An off-centre donor in a parabolic wire

The confinement has ω_x = 1 and ω_y = 1. In effective atomic units and without spin, H = ½p² + ½(x − 1)² + ½y² − 1/r. Enclose E, the lowest level with odd parity under y → −y and even parity under z → −z, in the 3D continuum.

Bounds, including intermediate ones, are rounded outwards (lower ones down, upper ones up). Gaps and percentages come from the printed numbers.

Expanded, H = H₀ − 1/r with H₀ = ½p² + ½ρ² − x + 0.5, where ρ² = x² + y². Its normal modes have Ω = 1 along x; Ω = 1 along y, with one quantum of 1 for the odd parity, and motion along z is free. So its spectrum in the sector starts at E₀ = 2.

Dropping the harmonic terms leaves the Coulomb level n = 2, so E ≥ −1/8. Giving 0.16p² to the attraction puts its level n = 2 at −0.125/0.32. Then H₀ − 0.16p² starts at 2·√0.68 ≥ 1.6492. Together, E ≥ 1.2585. From above, the trial function r e^(−λr) with nℓ, abs(m) = 2p, 1 has ⟨H⟩ = 0.5λ² − 0.5λ + 0.5 + 3/λ², and λ = 1.7 gives E ≤ 2.1331.

To prove E ≥ ε, show that H − ε has no negative eigenvalue. For a share t of the kinetic energy, write H − ε = [t(p² + λ²)/2 − 1/r] + W. The bracket is diagonal in the Sturmians, which are Coulomb functions with the common exponent λ and ⟨1/r⟩ = 1. Its entries are tλn − 1, with n = radial nodes + ℓ + 1, so only the first few are negative. If W ≥ 0, then W ≥ WP(PWP)⁻¹PW for any projector P (Aronszajn), and with P on a few Sturmians that leaves a finite matrix. For one function φ, with w = ⟨s, Wφ⟩ on each Sturmian s, the determinant changes sign, so that one negative eigenvalue is lifted, if ⟨φ, Wφ⟩ + Σw²/(tλn − 1) < 0. Sturmians left out of a table have w = 0.

Take t = 0.2, λ = 2 and ε = 1.38. Then H₀ − 0.1p² starts at 2·√0.8 ≥ 1.7888. That is at least ε + tλ²/2 = 1.78, so W ≥ 0. For the single Sturmian φ with nℓ, abs(m) = 2p, 1,
  Wφ = [3.2/r − 2.88 + ½ρ² − x]φ.
The table has each operator's element between s and φ at λ = 1. By scaling, w is their sum with the weights −2.88/2 = −1.44, 0.5/2³ = 0.0625 and −1/2² = −0.25, plus 3.2 for s = φ.
s (nℓ, abs(m)) | overlap | ρ² | x | w | tλn − 1 | w²/(tλn − 1)
2p, 1 | 2 | 12 | 0 | 1.070 | −0.2 | −5.725
3p, 1 | −1 | −18 | 0 | 0.3150 | 0.2 | 0.4961
3d, 2 | 0 | 0 | −3 | 0.7500 | 0.2 | 2.813
4p, 1 | 0 | 18√10/5 | 0 | 0.7115 | 0.6 | 0.8437
4d, 2 | 0 | 0 | √6/2 | −0.3062 | 0.6 | 0.1563
4f, 1 | 0 | −8√15/5 | 0 | −0.3873 | 0.6 | 0.2500
5p, 1 | 0 | −6√5/5 | 0 | −0.1677 | 1 | 0.02812
5f, 1 | 0 | 2√30/5 | 0 | 0.1369 | 1 | 0.01874
The last column and ⟨φ, Wφ⟩ = 1.070 add up to −0.049 < 0. That lifts the bracket's only negative entry, so E ≥ 1.38.

Now P takes all Sturmians with n ≤ N. The upper bound is Rayleigh–Ritz's in the same shells, with its own λ, and both are checked in interval arithmetic.
N | functions | λ | t | lower | upper | gap/binding | seconds, given λ
2 | 1 | 2 | 0.2 | 1.38 | 2.14 | 1.5 | 0.01
3 | 3 | 2.5 | 0.14 | 1.417 | 1.74 | 0.64 | 0.01
4 | 7 | 2 | 0.181 | 1.443 | 1.61 | 0.33 | 0.02
6 | 22 | 2.5 | 0.126 | 1.474 | 1.516 | 0.083 | 0.02
8 | 50 | 2.5 | 0.123 | 1.4884 | 1.4998 | 0.023 | 0.03
11 | 125 | 3 | 0.091 | 1.4942 | 1.49580 | 0.0032 | 0.05
15 | 308 | 3 | 0.091 | 1.49514 | 1.495282 | 2.8e-4 | 0.2
18 | 525 | 3 | 0.091 | 1.495217 | 1.495244 | 5.3e-5 | 0.8
The binding energy obeys 0.504756 ≤ E₀ − E ≤ 0.504783, and relative gaps use its lower end. The earlier lower bounds fall short of the best upper one by 321% (free atom), 47% (shared kinetic energy) and 23% (one-function projection).

Keeping only the lowest angular momenta, at N = 15 and the same λ, with t searched afresh:
max ℓ | its weight in ψ at N = 18 (uncertified) | lower | upper
1 | 0.6359 | 1.33 | 1.99
2 | 0.2281 | 1.430 | 1.65
3 | 0.0869 | 1.463 | 1.556
4 | 0.0293 | 1.477 | 1.521
5 | 0.0114 | 1.4859 | 1.508

The best Ritz function's moments (uncertified), with the first trial's in brackets, are ⟨1/r⟩ ≈ 0.613 (0.850), ⟨x²⟩ ≈ 1.19 (0.519), ⟨y²⟩ ≈ 1.37 (1.56), ⟨z²⟩ ≈ 1.64 (0.519) and ⟨x⟩ ≈ 0.839 (0).

Varying a factor on the confining frequencies:
factor | E₀ | binding at least | at most
0.3 | 0.6 | 0.35635 | 0.35636
0.7 | 1.4 | 0.46111 | 0.46114
1 | 2 | 0.50475 | 0.50479
1.4 | 2.8 | 0.54208 | 0.54276

The sector's lowest level of H + gx is concave in g, and its slope is the mean ⟨x⟩. So the chords between lower bounds at ±g and E ≤ 1.495244 enclose that mean.
g | lower at g | lower at −g | mean ≥ | ≤
0.3 | 1.705601 | 1.199894 | 0.70 | 0.99
0.03 | 1.519967 | 1.469618 | 0.824 | 0.855
0.003 | 1.497730 | 1.492696 | 0.828 | 0.850